Two-photon Rabi model with a Kerr term: which of two sectors lies lower

A doublet (σz = ±1, σ₊ = σ₋† = |↑⟩⟨↓|) couples to an untruncated oscillator a. In units of a's quantum,
H = a†a + 0.5σz + 0.05a†²a² + 0.25(a² + a†²)(σ₊ + σ₋).
E₁ is the lowest energy among the states that H connects to |0,↓⟩ (no quanta), and E₂ the same for |0,↑⟩. Enclose E₂ − E₁.

Bounds are rounded outwards (lower ones down, upper ones up), and pivots are rounded down. Gaps come from the printed numbers.

First sector. a²σ₊ annihilates |0,↓⟩, and a†²σ₊ and a†²σ₋ alternately generate |0,↓⟩, |2,↑⟩, |4,↓⟩, |6,↑⟩, |8,↓⟩, …. In this chain d(n) = ⟨n|H|n⟩ and β(n) = ⟨n−1|H|n⟩², counting sites from 0.
|4j,↓⟩: d(2j) = 4j − 0.5 + 0.05(4j)(4j−1) = 0.8j² + 3.8j − 0.5, β(2j) = 0.0625(4j)(4j−1).
|4j+2,↑⟩: d(2j+1) = (4j+2) + 0.5 + 0.05(4j+2)(4j+1) = 0.8j² + 4.6j + 2.6, β(2j+1) = 0.0625(4j+2)(4j+1).
Thus d = −0.5, 2.6, 4.1, 8, 10.3, 15, 18.1, 23.6, … and β = 0, 0.125, 0.75, 1.875, 3.5, 5.625, 8.25, 11.375, ….

Second sector. a²σ₋ annihilates |0,↑⟩, and a†²σ₋ and a†²σ₊ alternately generate |0,↑⟩, |2,↓⟩, |4,↑⟩, |6,↓⟩, |8,↑⟩, ….
|4j,↑⟩: d(2j) = 4j + 0.5 + 0.05(4j)(4j−1) = 0.8j² + 3.8j + 0.5, β(2j) = 0.0625(4j)(4j−1).
|4j+2,↓⟩: d(2j+1) = (4j+2) − 0.5 + 0.05(4j+2)(4j+1) = 0.8j² + 4.6j + 1.6, β(2j+1) = 0.0625(4j+2)(4j+1).
Thus d = 0.5, 1.6, 5.1, 7, 11.3, 14, 19.1, 22.6, … and β = 0, 0.125, 0.75, 1.875, 3.5, 5.625, 8.25, 11.375, ….

In the first sector, ψ = (50, −6, 1) has Σψ² = 2537 and Σdψ² = −1250 + 93.6 + 4.1 = −1152.3, and the links subtract 2(300√0.125 + 6√0.75) ≥ 222.5, so ⟨H⟩ ≤ (−1152.3 − 222.5)/2537 ≤ −0.541. For any weight q > 0, a link can lower the energy by at most qψ(n)² + (β/q)ψ(n−1)², by a completed square. So H ≥ diag R, with R(n) = d(n) − q(n) − β(n+1)/q(n+1) and q(0) = 0. In the second sector, q(2j) = 4j and q(2j+1) = 4j+2 give
R(2j) = 0.8j² + 3.8j + 0.5 − 4j − 0.0625(4j+1) = 0.8j² − 0.45j + 0.4375,
R(2j+1) = 0.8j² + 4.6j + 1.6 − (4j+2) − 0.0625(4j+3) = 0.8j² + 0.35j − 0.5875.
Beyond site 3, R(n) ≥ R(4) = 2.7375 ≥ x = 0.379, so there the pivots of H − x, eliminated inwards by p(n) = d(n) − x − β(n+1)/p(n+1), are at least q(n). From q(4) = 8, rounding down:
p(3): 6.621 − 3.5/8 → 6.183
p(2): 4.721 − 1.875/6.183 → 4.417
p(1): 1.221 − 0.75/4.417 → 1.051
p(0): 0.121 − 0.125/1.051 → 0.002
All are positive, so E₂ ≥ 0.379 > −0.541 ≥ E₁.

Conversely, for E₂, ψ = (50, −17, 3, −1) has Σψ² = 2799 and Σdψ² = 1250 + 462.4 + 45.9 + 7 = 1765.3, and the links subtract 2(850√0.125 + 51√0.75 + 3√1.875) ≥ 697.5, so ⟨H⟩ ≤ (1765.3 − 697.5)/2799 ≤ 0.382. For E₁, q(2j) = 4j and q(2j+1) = 4j+2 give
R(2j) = 0.8j² + 3.8j − 0.5 − 4j − 0.0625(4j+1) = 0.8j² − 0.45j − 0.5625,
R(2j+1) = 0.8j² + 4.6j + 2.6 − (4j+2) − 0.0625(4j+3) = 0.8j² + 0.35j + 0.4125.
Beyond site 3, R(n) ≥ R(4) = 1.7375 ≥ x = −0.544, and from q(4) = 8:
p(3): 8.544 − 3.5/8 → 8.106
p(2): 4.644 − 1.875/8.106 → 4.412
p(1): 3.144 − 0.75/4.412 → 2.974
p(0): 0.044 − 0.125/2.974 → 0.001
Hence 0.92 ≤ E₂ − E₁ ≤ 0.382 + 0.544 = 0.926.

With more digits, and the two gaps' sum relative to the splitting of about 0.923:
last site kept | E₁ | E₂ | both gaps/splitting | decided | time
1 | [−0.5424, −0.5398] | [0.379, 0.397] | 0.022 | yes | 6 ms
2 | [−0.54211, −0.54194] | [0.3808, 0.3820] | 0.0015 | yes | 8 ms
3 | [−0.5420590, −0.5420526] | [0.380871, 0.380950] | 9.3e-5 | yes | 20 ms
So 0.922923 ≤ E₂ − E₁ ≤ 0.923009 from the last row, against 1 without the coupling. The last row's upper states have ⟨a†a⟩ ≈ 0.0301 and ⟨σz⟩ ≈ −0.972, against ⟨a†a⟩ ≈ 0.219 and ⟨σz⟩ ≈ 0.797 (uncertified).

With the couplings scaled by λ:
λ | E₂ − E₁
0.25 | [0.995, 0.996]
0.5 | [0.981, 0.982]
0.75 | [0.957, 0.958]
1 | [0.922, 0.924]
1.25 | [0.875, 0.876]
1.5 | [0.814, 0.815]
2 | [0.633, 0.634]